An infinite alternating linear chain of HF, with a cell of 4.4 bohr and model ions

The chain runs along x with period a = 4.4 bohr, and each cell holds H at (0, 0, 0) and F at (1/2, 0, 0), given as (x/a, y, z) with y and z in bohr. The atoms are clamped model ions, with Z = 1, r_c = 0 for H (a bare nucleus), and Z = 7, r_c = 0.49 for F. They repel as point charges, and attract an electron by −Z[erf(2r/r_c + 2) + erf(2r/r_c − 2)]/2r. Electrons, N = 8 per cell, move in all of three-dimensional space with kinetic energy p²/2 and repulsion 1/r (atomic units). Bound the ground-state energy per cell, e, in the limit of long periodic supercells. Then do the same for a second geometry (chain with unequal bonds), with N = 8. That chain runs along x with period a = 4.6 bohr, and each cell holds H at (0, 0, 0) and F at (0.4, 0, 0), given as (x/a, y, z) with y and z in bohr.

Bounds are rounded outwards (lower ones down, upper ones up). Gaps, percentages and bounds on energy differences come from the printed numbers.

From below. Replace the repulsion by erf(r/s)/r with s = 1, which is smaller and has a positive Fourier transform. Its energy then lies above its tangent at any reference charge (Onsager). Neutralize each ion by Gaussian clouds ∝ exp(−r²/w²), with the charges H 1 (w = 1.5); F 7 (w = 1.2). The electrons become independent, and a cloud of charge q adds q erf(r/√(w² + s²))/r to its ion's potential, which makes it short-ranged:

r | 0.3 | 0.6 | 1 | 2 | 3
H | −2.7 | −1.1 | −0.43 | −0.058 | −0.0062
F | 1.8 | −3.8 | −2.5 | −0.25 | −0.015

The constants per cell are −N/(s√π) = −4.514 for the electrons' self-energy, −14.275 for the clouds', and 0.980 from the leftover repulsions Σqq′ erfc(d/√(w² + w′² + s²))/d between sites at distance d. They come from these pairs, at unrounded d:

pair | d | number per cell | energy
H–F | 2.200 | 2 | 0.960
H–H | 4.400 | 1 | 0.002
F–F | 4.400 | 1 | 0.018
others | – | – | 3×10⁻⁵

Neumann walls can only lower the levels, so cut space at a centred tube of cross-section 8 × 8. Outside it the potential exceeds −0.00095, so nothing there lies below the Fermi level, −0.127. Each screened ion's potential is negative from the walls on, so adding its mirror images lowers the potential inside and makes it periodic. Those bands are certified with 4466 cosine and plane waves, where a Schur complement for the others costs 0.014, and on 16 k-points, where concavity in k costs 0.0080. With both allowances they sum to at least −4.196, and the occupied ones, with all but the farthest waves' part of that complement, are:

band | parity | near k = 0 | sampled range | electrons | energy
1 | even in y, even in z | −1.384 | −1.384 to −1.338 | 2 | −2.723
2 | even in y, even in z | −0.151 | −0.558 to −0.151 | 2 | −0.783
3 | even in y, odd in z | −0.207 | −0.207 to −0.127 | 2 | −0.338
4 | odd in y, even in z | −0.207 | −0.207 to −0.127 | 2 | −0.338
The energies total −4.182. Concavity, the farthest waves and rounding take off another 0.014.

From above. Take Bloch orbitals that vanish on the walls (3949 waves, periodic parts frozen around each of 6 k-points). Confining the electric field to the tube can only raise its energy (Thomson), which bounds the electrostatics by an Ewald sum over mirror images, whose cores only repel. The freezing damps exchange at separation r by no more than a factor 1 − (r/14)², and what lies beyond is negative and dropped.

trial state | kinetic | ions and Hartree ≤ | exchange ≤ | e ≤ | time
unpolarized | 8.564 | −23.515 | −3.508 | −18.45 | 5 s

The lower bound depends on the clouds as follows, each with its own s. The sums list the three constants in the order above, and gaps are relative to the trial state's exchange energy.

clouds | s | constants + bands | e ≥ | gap to −18.45, over 3.508 | time
points (w = 0) | 1.6 | −2.821 − 17.631 + 0.331 − 4.429 | −24.55 | 174% | 23 s
H 1 (w = 1.5); F 7 (w = 1.2) | 1 | −4.514 − 14.275 + 0.980 − 4.196 | −22.01 | 101% | 22 s
H 0.5 (w = 0.88) + 0.5 (w = 2.5); F 3.9 (w = 1) + 3.1 (w = 1.4) | 1 | −4.514 − 14.481 + 1.217 − 4.228 | −22.01 | 101% | 23 s

At fixed clouds, s trades two losses, measured here in the best trial state: the dropped repulsion erfc(r/s)/r, mirror images included, and the energy of the density's fluctuations about its mean.

s | dropped repulsion | fluctuations | constants + bands | e ≥
0.45 | 0.302 | 6.78 | −10.030 − 16.006 + 0.736 − 1.556 | −26.86
0.7 | 0.737 | 3.48 | −6.448 − 15.312 + 0.824 − 2.280 | −23.22
1 | 1.48 | 1.89 | −4.514 − 14.275 + 0.980 − 4.196 | −22.01
1.2 | 2.08 | 1.35 | −3.761 − 13.532 + 1.112 − 6.004 | −22.19
1.5 | 3.07 | 0.875 | −3.009 − 12.423 + 1.355 − 8.940 | −23.02

The walls can also be moved in. The spreads are the electrons' uncertified rms y and z.

tube | potential outside ≥ | e ≥ (Neumann) | spread | e ≤ (Dirichlet) | spread
5 × 5 | −0.087 | −22.35 | 0.940, 0.940 | −17.92 | 0.803, 0.803
6 × 6 | −0.022 | −22.13 | 0.963, 0.963 | −18.29 | 0.861, 0.861
8 × 8 | −0.00095 | −22.01 | 0.962, 0.962 | −18.45 | 0.927, 0.927

So −22.01 ≤ e ≤ −18.45, a gap of 0.445 per electron. Per cell it is 101% of the trial exchange energy and 19% of the upper bound's size. Narrowing the tube to 5 × 5 costs 0.34 below and 0.53 above. At s = 1 the two losses make up 41.6% and 53.1% of the gap, and the band sum's allowances 0.6%, which leaves 4.7% for the rest.

The second chain. With s = 1 and the clouds H 0.5 (w = 0.75) + 0.5 (w = 2.6); F 4 (w = 1) + 3 (w = 1.4), the pair terms include 0.990 from 1 H–F at 1.840, 0.281 from 1 H–F at 2.760, 0.007 from 1 H–H at 4.600, 0.013 from 1 F–F at 4.600 and 0.001 from 1 H–F at 6.440. In a tube of 8 × 8, the floor outside is −0.0069 and the bands fill to −0.142:

band | parity | near k = 0 | sampled range | electrons | energy
1 | even in y, even in z | −1.379 | −1.379 to −1.349 | 2 | −2.729
2 | even in y, even in z | −0.239 | −0.523 to −0.239 | 2 | −0.798
3 | odd in y, even in z | −0.209 | −0.209 to −0.142 | 2 | −0.355
4 | even in y, odd in z | −0.209 | −0.209 to −0.142 | 2 | −0.355
The energies total −4.237. Concavity, the farthest waves and rounding take off another 0.013.

trial state | kinetic | ions and Hartree ≤ | exchange ≤ | e ≤ | time
unpolarized | 8.631 | −23.556 | −3.543 | −18.46 | 5 s

clouds | s | constants + bands | e ≥ | gap to −18.46, over 3.543 | time
points (w = 0) | 1.6 | −2.821 − 17.631 + 0.433 − 4.524 | −24.55 | 172% | 62 s
H 1 (w = 1.4); F 7 (w = 1.2) | 1 | −4.514 − 14.289 + 0.987 − 4.195 | −22.02 | 100% | 105 s
H 0.5 (w = 0.75) + 0.5 (w = 2.6); F 4 (w = 1) + 3 (w = 1.4) | 1 | −4.514 − 14.537 + 1.292 − 4.250 | −22.01 | 100% | 56 s

s | dropped repulsion | fluctuations | constants + bands | e ≥
0.45 | 0.306 | 6.75 | −10.030 − 16.461 + 1.097 − 1.502 | −26.90
0.7 | 0.745 | 3.45 | −6.448 − 15.678 + 1.166 − 2.255 | −23.22
1 | 1.49 | 1.87 | −4.514 − 14.537 + 1.292 − 4.250 | −22.01
1.2 | 2.09 | 1.33 | −3.761 − 13.735 + 1.403 − 6.086 | −22.18
1.5 | 3.06 | 0.858 | −3.009 − 12.559 + 1.606 − 9.047 | −23.01

tube | potential outside ≥ | e ≥ (Neumann) | spread | e ≤ (Dirichlet) | spread
5 × 5 | −0.12 | −22.44 | 0.953, 0.953 | −17.93 | 0.801, 0.801
6 × 6 | −0.042 | −22.15 | 0.977, 0.977 | −18.29 | 0.860, 0.860
8 × 8 | −0.0069 | −22.01 | 0.974, 0.974 | −18.46 | 0.925, 0.925

So −22.01 ≤ e ≤ −18.46, a gap of 0.444 per electron. Per formula unit, the second energy minus the first lies between −3.56 and 3.55, though the upper bounds alone differ by −0.01.